Casimir bounds for Mn₈Fe₂ as a polyhedron of 6 triangles, 2 quadrilaterals and 2 pentagons

Sites 1, 2, 3, 4, 6, 7, 8, 10 are Mn³⁺ (s = 2); sites 5, 9 are Fe³⁺ (s = 5/2). H = Σ J Sᵢ·Sⱼ over 18 bonds (model values, cm⁻¹):
J = 30 on 2–9, 4–5, 5–6, 8–9
J = 20 on 1–2, 1–4, 1–5, 2–3, 2–8, 3–4, 3–9, 4–6, 5–7, 6–7, 6–10, 7–8, 8–10, 9–10
Bound E₀, the lowest of its 1.4×10⁷ energies, by splitting H into solvable pieces.

Bounds, including those in the coupled state's steps, are rounded outwards (lower ones down, upper ones up). Gaps, the slack and its shares come from the printed numbers.

If H is a sum of pieces, E₀ is at least the sum of their lowest eigenvalues. S(A) sums the spins on the sites A, so S(A)² = Σ s(s+1) + 2Σ Sᵢ·Sⱼ. Two such spins of sizes a and b, coupled to c (written a ⊗ b → c), have S(A)·S(B) = [c(c+1) − a(a+1) − b(b+1)]/2. Images are under the 4 symmetries generated by (1 3)(2 4)(5 9)(6 8)(7 10) and (1 10)(2 6)(3 7)(4 8)(5 9).

Minimizing each bond, E₀ ≥ −10×20×2×(2 + 1) − 4×20×2×(5/2 + 1) − 4×30×2×(5/2 + 1) = −2600. That would need S₂·S(1,3,8,9) = −3×6 − 7 = −25, below its minimum −19.

A star is a site with some of its neighbours. A linear program shares the couplings among stars:
  10 S₂·S(1,3,8,9) ≥ −10×2×(17/2 + 1) = −190; likewise S₄·S(1,3,5,6), S₆·S(4,5,7,10) and S₈·S(2,7,9,10)
  15 S₅·S(1,4,6,7) ≥ −15×(5/2)×(8 + 1) = −337.5; likewise S₉·S(2,3,8,10)
  5 S₁·S(2,4,5) ≥ −5×2×(13/2 + 1) = −75; likewise S₃·S(2,4,9), S₇·S(5,6,8) and S₁₀·S(6,8,9)
  5 S₂·S(1,3,9) ≥ −5×2×(13/2 + 1) = −75; likewise S₄·S(1,3,5), S₆·S(5,7,10) and S₈·S(7,9,10)
Pairs in several pieces get their full J: 10 + 2×5 = 20 on 1–2, 1–4; 15 + 5 = 20 on 1–5; 2×10 = 20 on 2–8; 15 + 10 + 5 = 30 on 2–9 (and pairs equivalent by symmetry). So E₀ ≥ −4×190 − 2×337.5 − 4×75 − 4×75 = −2035. No weights do better: ⟨Sᵢ·Sⱼ⟩ = −5.375 on 1–2, 3–4, 6–10, 7–8; −4 on 1–4, 2–3, 2–8, 4–6, 6–7, 8–10; −5.625 on 1–5, 2–9, 3–9, 4–5, 5–6, 5–7, 8–9, 9–10 obeys all such inequalities at this energy. But it makes S(1,4,5)² = 20.75 + 2×(−4 − 2×5.625) = −9.75, below its minimum 0.75.

Adding triangles:
  10 S(1,4,5)² ≥ 10×(1/2)×(3/2) = 7.5; likewise S(2,3,9)², S(5,6,7)² and S(8,9,10)²
  5 S₂·S(1,8) ≥ −5×2×(4 + 1) = −50; likewise S₄·S(3,6), S₆·S(4,10) and S₈·S(2,7)
  5 S(2,8,9)² ≥ 5×(1/2)×(3/2) = 3.75; likewise S(4,5,6)²
  15 S₁·S₂ ≥ −15×2×(2 + 1) = −90; likewise S₃·S₄, S₆·S₁₀ and S₇·S₈
Pairs in several pieces get their full J: 15 + 5 = 20 on 1–2; 10 + 2×5 = 20 on 2–8; 20 + 10 = 30 on 2–9 (and pairs equivalent by symmetry). Subtract the squares' s(s+1) terms, 100×6 + 50×8.75 = 1037.5. So E₀ ≥ 4×7.5 − 4×50 + 2×3.75 − 4×90 − 1037.5 = −1560. Bicliques such as S(1,3)·S(2,4) gain nothing.

S(A)², S(B)² and S(A)·S(B) commute, so mixed pieces are solvable too, bonded or not:
  −1.7 S₁·S(3,6,7,8,9) + 0.35 S(3,6,7,8,9)² is least at 2 ⊗ 9/2 → 13/2: −1.7×9 + 0.35×24.75 = −6.6375 [4 images]
  −0.7 S₁·S(6,8,9,10) + 0.3 S(6,8,9,10)² is least at 2 ⊗ 3/2 → 7/2: −0.7×3 + 0.3×3.75 = −0.975 [4 images]
  4.9 S₂·S(1,3,8,9) + 0.85 S(1,3,8,9)² is least at 2 ⊗ 11/2 → 7/2: 4.9×(−13) + 0.85×35.75 = −33.3125 [4 images]
  6.6 S₅·S(1,4,6,7) + 1.7 S(1,4,6,7)² is least at 5/2 ⊗ 4 → 3/2: 6.6×(−12.5) + 1.7×20 = −48.5 [2 images]
  10.4 S₁·S(2,4,5) + 2.3 S(2,4,5)² is least at 2 ⊗ 9/2 → 5/2: 10.4×(−11) + 2.3×24.75 = −57.475 [4 images]
  3.4 S₂·S(1,8,9) + 0.75 S(1,8,9)² is least at 2 ⊗ 9/2 → 5/2: 3.4×(−11) + 0.75×24.75 = −18.8375 [4 images]
  −1.5 S₁·S(8,9) + 0.6 S(8,9)² is least at 2 ⊗ 5/2 → 9/2: −1.5×5 + 0.6×8.75 = −2.25 [4 images]
  −5.9 S₂·S(4,5) + 2.4 S(4,5)² is least at 2 ⊗ 3/2 → 7/2: −5.9×3 + 2.4×3.75 = −8.7 [4 images]
  −3.4 S₁·S₆ ≥ −3.4×2×2 = −13.6; likewise S₂·S₁₀, S₃·S₈ and S₄·S₇
Pairs in several pieces get their full J: 10.4 + 4.9 + 3.4 + 0.7 + 0.6 = 20 on 1–2, 1–4; 2×1.7 − 2×1.7 = 0 on 1–3; 10.4 + 6.6 + 1.7 + 0.7 + 0.6 = 20 on 1–5; 3.4 + 1.7 + 0.7 − 0.7 − 1.7 − 3.4 = 0 on 1–6; 3.4 − 2×1.7 = 0 on 1–7; 1.7 + 1.5 + 0.7 − 0.7 − 1.5 − 1.7 = 0 on 1–8, 1–9; 2×0.7 − 2×0.7 = 0 on 1–10; 2×4.6 + 2×0.7 + 2×0.6 − 2×5.9 = 0 on 2–4; 4.6 + 0.7 + 0.6 − 5.9 = 0 on 2–5; 2×4.9 + 3×3.4 = 20 on 2–8; 6.6 + 4.9 + 4.8 + 4.6 + 3.4 + 1.7 + 1.5 + 1.2 + 0.7 + 0.6 = 30 on 2–9 (and pairs equivalent by symmetry). Subtract the squares' s(s+1) terms, 69.4×6 + 30.2×8.75 = 680.65. So E₀ ≥ −4×6.6375 − 4×0.975 − 4×33.3125 − 2×48.5 − 4×57.475 − 4×18.8375 − 4×2.25 − 4×8.7 − 4×13.6 − 680.65 = −1344.8.

Any state's mean energy bounds E₀ from above. A collinear state with 2, 3, 5, 8, 10 down frustrates 1–4, 2–3, 2–8, 4–6, 6–7, 8–10 and gives −4×150 − 4×100 − 4×80 + 6×80 = −840. In a coupled state Sᵢ acts as gᵢS(A) (projection theorem), with g = 1 at first. Joining A to B adds the energy K times the product S(A)·S(B), where K = Σ J gᵢgⱼ over the bonds between them:
  Align S(3,8) to 4: g = 1/2.
  Align S(4,7) to 4: g = 1/2.
  S(3,8) with S₉, 4 ⊗ 5/2 → 7/2: product (15.75 − 20 − 8.75)/2 = −6.5, K = 20×(1/2) + 30×(1/2) = 25, energy −162.5; g scales by (20 − 6.5)/15.75 = 6/7 and 1/7.
  S₁ with S(3,8,9), 2 ⊗ 7/2 → 11/2: product (35.75 − 6 − 15.75)/2 = 7, K = 0, energy 0; g scales by (6 + 7)/35.75 = 4/11 and 7/11.
  S(1,3,8,9) with S₂, 11/2 ⊗ 2 → 7/2: product (15.75 − 35.75 − 6)/2 = −13, K = 20×(4/11) + 2×20×(3/11) + 30×(1/11) = 230/11, energy −2990/11; g scales by (35.75 − 13)/15.75 = 13/9 and −4/9.
  S(4,7) with S₅, 4 ⊗ 5/2 → 7/2: product (15.75 − 20 − 8.75)/2 = −6.5, K = 30×(1/2) + 20×(1/2) = 25, energy −162.5; g scales by (20 − 6.5)/15.75 = 6/7 and 1/7.
  S(1,2,3,8,9) with S₆, 7/2 ⊗ 2 → 11/2: product (35.75 − 15.75 − 6)/2 = 7, K = 0, energy 0; g scales by (15.75 + 7)/35.75 = 7/11 and 4/11.
  S(4,5,7) with S₁₀, 7/2 ⊗ 2 → 11/2: product (35.75 − 15.75 − 6)/2 = 7, K = 0, energy 0; g scales by (15.75 + 7)/35.75 = 7/11 and 4/11.
  S(1,2,3,6,8,9) with S(4,5,7,10), 11/2 ⊗ 11/2 → 0: product (0 − 35.75 − 35.75)/2 = −35.75, K > 15.1999, energy < −543.39.
So E₀ ≤ −2×162.5 − 2990/11 − 543.39 < −1140.2, with S = 0.

method | certified E₀ | relative gap to −1263.0
18 bonds | ≥ −2600.0 | 106%
+ 82 stars | ≥ −2035.0 | 61%
+ 6 triangles | ≥ −1560.0 | 24%
+ 6 bicliques | ≥ −1560.0 | 24%
34 pieces as above | ≥ −1344.8 | 6.5%
best mixed pieces found (0.6 s) | ≥ −1338.8 | 6.0%
SDP, ⟨O†O⟩ ≥ 0 for O linear in the spins (15 moments, <0.1 s) | ≥ −1569.3 | 24%
SDP, O quadratic (300 moments, 0.3 s) | ≥ −1286.9 | 1.9%
collinear | ≤ −840.0 | 33%
coupled | ≤ −1140.2 | 9.7%
matrix-product state (80 multiplets kept, S = 0, 2 s) | ≤ −1263.0 | 0

Uncertified ⟨Sᵢ·Sⱼ⟩, averaged over images, in the matrix-product state (coupled state in brackets): −4.68 (−3.59) on 1–2, −1.91 (−3.40) on 1–4, −3.48 (−2.17) on 1–5, −2.10 (−3.55) on 2–8, −3.11 (−2.22) on 2–9. The last split's slack, −1263 + 1344.8 = 81.8, divides among its pieces by how far their means in that state (from unrounded correlations) exceed their minima:
piece | mean | minimum | share with images
10.4 S₁·S(2,4,5) + 2.3 S(2,4,5)² | −52.2 | −57.475 | 26%
−5.9 S₂·S(4,5) + 2.4 S(4,5)² | −4.1 | −8.7 | 22%
4.9 S₂·S(1,3,8,9) + 0.85 S(1,3,8,9)² | −30.7 | −33.3125 | 13%
3.4 S₂·S(1,8,9) + 0.75 S(1,8,9)² | −16.4 | −18.8375 | 12%
6.6 S₅·S(1,4,6,7) + 1.7 S(1,4,6,7)² | −44.9 | −48.5 | 9%
−1.5 S₁·S(8,9) + 0.6 S(8,9)² | −1.2 | −2.25 | 5%
−1.7 S₁·S(3,6,7,8,9) + 0.35 S(3,6,7,8,9)² | −5.66 | −6.6375 | 5%
−3.4 S₁·S₆ | −12.71 | −13.6 | 4%
−0.7 S₁·S(6,8,9,10) + 0.3 S(6,8,9,10)² | −0.20 | −0.975 | 4%